Quantum Max Cut on a polyhedron of 5 triangles, 3 quadrilaterals and 3 pentagons

On 12 qubits, hᵢⱼ = (1 − SWAPᵢⱼ)/2 projects on a singlet. Bound the top eigenvalue λ of Σ hᵢⱼ over the 21 edges 1–2, 1–3, 1–10, 2–3, 2–11, 3–4, 4–5, 4–9, 4–10, 4–11, 5–6, 5–11, 6–7, 6–8, 7–8, 7–12, 8–9, 9–10, 10–11, 10–12, 11–12.

Bounds are rounded outwards (lower ones down, upper ones up). Percentages come from the printed bounds, and the share of λ that the matching achieves is rounded down.

Any state's score bounds λ from below. A maximum cut, {1,4,6,9,11,12} | {2,3,5,7,8,10}, misses 2–3, 4–9, 4–11, 7–8, 11–12, and scores 16/2 as a product state. Singlets on the matching 1–10, 2–3, 4–9, 5–11, 6–8, 7–12 leave 1/4 on the other edges, and score 6 + 15/4 = 9.75.

From above, a star of d edges has Σh ≤ (d+1)/2, so the positive parts of 2⟨h⟩ − 1 form a fractional matching. Its dual, yᵢ + yⱼ ≥ 1 with y = 1/2 on every vertex, gives λ ≤ (21 + 6)/2 = 13.5.

Squares of Hermitian operators are nonnegative, and expand by h² = h and {hᵢⱼ, hᵢₖ} = (hᵢⱼ + hᵢₖ − hⱼₖ)/2. Images are under the 6 symmetries generated by (1 2)(5 9)(6 8)(10 11) and (2 3)(4 11)(7 8)(9 12).
  (5 − 2(h₄,₅ + h₅,₁₁) − 3h₅,₆)² = 25 − 11(h₄,₅ + h₅,₁₁) − 15h₅,₆ − 3(h₄,₆ + h₆,₁₁) − 2h₄,₁₁, weight 19, 3 images
  (9 − 6h₅,₆ − 4(h₆,₇ + h₆,₈))² = 81 − 48h₅,₆ − 36(h₆,₇ + h₆,₈) − 12(h₅,₇ + h₅,₈) − 8h₇,₈, weight 9, 3 images
  (9 − 5h₁,₁₀ − 2(h₄,₁₀ + h₁₀,₁₁) − 3(h₉,₁₀ + h₁₀,₁₂))² = 81 − 40h₁,₁₀ − 19(h₄,₁₀ + h₁₀,₁₁) − 27(h₉,₁₀ + h₁₀,₁₂) − 5(h₁,₄ + h₁,₁₁) − 7.5(h₁,₉ + h₁,₁₂) − 3(h₄,₉ + h₄,₁₂ + h₉,₁₁ + h₁₁,₁₂) − 2h₄,₁₁ − 4.5h₉,₁₂, weight 17, 3 images
  (3 − 2(h₁,₂ + h₁,₃ + h₂,₃))² = 9 − 6(h₁,₂ + h₁,₃ + h₂,₃), weight 120
The weighted sum is ≥ 0, with constant 3×19×25 + 3×9×81 + 3×17×81 + 120×9 = 8823. Dropping non-edges, each coefficient of −h should reach 719:
  1–2, 1–3, 2–3: 120×6 = 720
  1–10, 2–11, 3–4: 17×40 = 680, short by 39 each
  4–5, 4–9, 5–11, 9–10, 10–12, 11–12: 19×11 + 17×3 + 17×27 = 719
  4–10, 4–11, 10–11: 19×2 + 2×17×19 + 17×2 = 718, short by 1 each
  5–6, 7–12, 8–9: 19×15 + 9×48 = 717, short by 2 each
  6–7, 6–8, 7–8: 2×9×36 + 9×8 = 720
Since h ≤ 1, λ ≤ (8823 + 126)/719 < 12.4465.

Diagonalization certifies 11.24831 ≤ λ ≤ 11.24832. Measured from the lower end, the stars are 20% off and these squares 11%. At level k of a hierarchy, a semidefinite program finds the best sum of squares of degree-k polynomials in Paulis or swaps:
  Pauli level 1 (16 moments): λ ≤ 15.3751, 37% off
  swap level 1 (286 moments, 0.1 s): λ ≤ 11.5848, 3.0% off
  Pauli level 2 (286 moments, 0.3 s): λ ≤ 11.3550, 0.95% off
  swap level 1 plus products of two edges (1376 moments, 5 s): λ ≤ 11.24833, <0.001% off

Uncertified ⟨h⟩ at swap level 1 (in brackets, the top eigenstate), for one edge of each symmetry class: 0.49 (0.46) on 1–2, 0.77 (0.79) on 1–10, 0.49 (0.40) on 4–5, 0.36 (0.42) on 4–10, 0.79 (0.85) on 5–6, 0.47 (0.42) on 6–7.

Total spin 6 scores 0. For each lower total spin S, the top eigenvalue, and its bound from swap level 1 with ⟨hS²⟩ = S(S+1)⟨h⟩ imposed:
  S = 5, irrep [11,1], dimension 12 − 1 = 11: x/2 ≈ 3.338, where x⁴ − 17x³ + 103x² − 263x + 237 = 0; bound 3.399
  S = 4, irrep [10,2], dimension 66 − 12 = 54: 5.840; bound 6.224
  S = 3, irrep [9,3], dimension 220 − 66 = 154: 8.031; bound 8.535
  S = 2, irrep [8,4], dimension 495 − 220 = 275: 9.640; bound 10.148
  S = 1, irrep [7,5], dimension 792 − 495 = 297: 10.652; bound 11.173
  S = 0, irrep [6,6], dimension 924 − 792 = 132: 11.248; bound 11.576
Only S = 0 has a bound reaching λ.

By the printed squares alone, the matching achieves 9.75/12.4465 ≥ 78.3% of λ.